Where are the electrons of Th⁸⁺?

The thorium ion Th⁸⁺ has 82 electrons and a fixed nucleus, with H = Σᵢ(−½∇ᵢ² − 90/rᵢ) + W (continuum, nonrelativistic, atomic units), where W sums 1/rᵢⱼ over 3321 pairs. Let n count the electrons within R of the nucleus. Bound ⟨n⟩ in an exact ground state, of energy E, for R = 0.022, 0.076, 0.2, 0.58 and 2 bohr.

Bounds are rounded outwards (lower ones down, upper ones up). The gap and percentages come from the printed numbers.

The Hartree–Fock determinant [Xe] 4f¹⁴ 5d¹⁰ 6s² 6p² ³P gives E ≤ −24346. So for any number t, a lower bound L on H + tn gives, in the ground state, t⟨n⟩ ≥ L − E ≥ L + 24346. Smearing the 82 electrons to Gaussians of width s lowers their repulsion, and their difference from a screening charge (charges q shaped like exp(−r²/a²)) has a positive Coulomb energy. Dropping that square gives Onsager's inequality W ≥ Σᵢu(rᵢ) − D, with u(r) = maxₛ[Σq erf(r/√(a² + s²))/r − 1/(√(2π)s)] and D = ΣΣqq′/√(π(a² + a′²)). That leaves independent electrons, whose lowest levels we add up. At t = 0, (q, a) = (3.7, 0.023), (14.6, 0.085), (35.5, 0.26), (27.5, 0.75) gives D ≤ 9112.96 (the unrounded sum of self-energies near 237, 1000, 1934, 402 and cross terms near 692, 568, 153, 2138, 600, 1388). At a few radii, with one term for each Gaussian and the smeared electron's self-energy last, adding the terms as rounded:

r | best s | u(r) | screened charge 90 − ru
0.01 | 0.012 | 153 + 191 + 154 + 41 − 33 = 506 | 84.9
0.03 | 0.017 | 106 + 183 + 153 + 41 − 23 = 460 | 76.2
0.1 | 0.036 | 37.0 + 127.7 + 145.5 + 41.1 − 11.1 = 340.2 | 56.0
0.3 | 0.084 | 12.3 + 48.6 + 104.1 + 39.1 − 4.7 = 199.4 | 30.2
1 | 0.31 | 3.70 + 14.60 + 35.48 + 25.26 − 1.29 = 77.75 | 12.3
3 | 1.2 | 1.23 + 4.86 + 11.83 + 9.14 − 0.33 = 26.73 | 9.8

Lower bounds on the filled levels of −½∇² − 90/r + u are 1s² −3559.25, 2s² −622.71, 2p⁶ −603.84, 3s² −160.48, 3p⁶ −150.91, 3d¹⁰ −132.62, 4s² −43.83, 4p⁶ −39.37, 4d¹⁰ −30.94, 4f¹⁴ −19.24, 5s² −12.89, 5p⁶ −11.13, 5d¹⁰ −8.02, 6s² −5.05, 6p² −4.46, so E ≥ −15634.00 − 9112.96 ≥ −24747. That gap, 401 or 1.6% of the upper bound's size, gets divided by t, so t can't be small, while a large t distorts the atom.

The term tn is a barrier of radius R for t > 0, which bounds the count from below, and a well for t < 0, which bounds it from above. The screening is refitted each time. The table has the best t tried from a round series, and, if that gives information, a smaller and a larger one.

R | t | L | count
0.022 | 1000 | −22887 | ≥ 1.4
0.022 | 2000 | −21263 | ≥ 1.5
0.022 | 5000 | −18249 | ≥ 1.2
0.022 | −700 | −26195 | ≤ 2.7
0.022 | −1500 | −28018 | ≤ 2.5
0.022 | −3000 | −32102 | ≤ 2.6
0.076 | 150 | −23303 | ≥ 6.9
0.076 | 300 | −21987 | ≥ 7.8
0.076 | 700 | −19261 | ≥ 7.2
0.076 | −150 | −26332 | ≤ 13.3
0.076 | −300 | −28081 | ≤ 12.5
0.076 | −700 | −33690 | ≤ 13.4
0.2 | 70 | −22880 | ≥ 20.9
0.2 | 150 | −21027 | ≥ 22.1
0.2 | 300 | −18690 | ≥ 18.8
0.2 | −50 | −26216 | ≤ 37.4
0.2 | −100 | −27841 | ≤ 35.0
0.2 | −200 | −31597 | ≤ 36.3
0.58 | 20 | −23577 | ≥ 38.4
0.58 | 50 | −22088 | ≥ 45.1
0.58 | 100 | −20332 | ≥ 40.1
0.58 | −20 | −25999 | ≤ 82.7 (no information)
0.58 | −50 | −28102 | ≤ 75.2
0.58 | −100 | −32022 | ≤ 76.8
2 | 20 | −23293 | ≥ 52.6
2 | 50 | −21543 | ≥ 56.0
2 | 100 | −19339 | ≥ 50.0
2 | −700 | −82144 | ≤ 82.6 (no information)

For the barrier of height 2000 and radius 0.022, (q, a) = (3.3, 0.027), (14.7, 0.087), (35.3, 0.26), (28.2, 0.74) gives D ≤ 8933.59 and, per electron, the lower bounds 1s² −2250.65, 2p⁶ −551.95, 2s² −508.37, 3p⁶ −137.99, 3s² −135.67, 3d¹⁰ −134.86, 4s² −37.14, 4p⁶ −35.75, 4d¹⁰ −31.22, 4f¹⁴ −19.43, 5s² −10.94, 5p⁶ −10.02, 5d¹⁰ −7.87, 6s² −4.49, 5f² −4.25, so H + tn ≥ −12328.80 − 8933.59 ≥ −21263. Hence ⟨n⟩ ≥ (−21263 + 24346)/2000 ≥ 1.5.

For the well of depth 1500 and radius 0.022, (q, a) = (4.3, 0.022), (14.4, 0.084), (35.2, 0.26), (27.3, 0.74) gives D ≤ 9332.55 and, per electron, the lower bounds 1s² −4721.80, 2p⁶ −685.34, 2s² −676.84, 3s² −171.36, 3p⁶ −169.35, 3d¹⁰ −130.00, 4s² −46.47, 4p⁶ −43.95, 4d¹⁰ −30.14, 4f¹⁴ −18.54, 5s² −13.55, 5p⁶ −12.24, 5d¹⁰ −7.85, 6s² −5.26, 6p² −4.76, so H + tn ≥ −18684.82 − 9332.55 ≥ −28018. Hence ⟨n⟩ ≤ (−28018 + 24346)/(−1500) ≤ 2.5.

Taking the best rows, and that the count lies between 0 and 82:

R | subshells with ⟨r⟩ < R | determinant's count | certified count | enclosed charge 90 − ⟨n⟩
0.022 | 1s | 2.0 | 1.5 to 2.5 | 87.5 to 88.5
0.076 | 1s 2s 2p | 10.0 | 7.8 to 12.5 | 77.5 to 82.2
0.2 | 1s 2s 2p 3s 3p 3d | 27.8 | 22.1 to 35.0 | 55.0 to 67.9
0.58 | 1s 2s 2p 3s 3p 3d 4s 4p 4d 4f | 60.0 | 45.1 to 75.2 | 14.8 to 44.9
2 | 1s 2s 2p 3s 3p 3d 4s 4p 4d 4f 5s 5p 5d 6s 6p | 81.0 | 56.0 to 82.0 | 8.0 to 34.0

The intervals span 50%, 47%, 46%, 50% and 32% of the determinant's counts. On average at most 26.0 electrons lie beyond 2 bohr.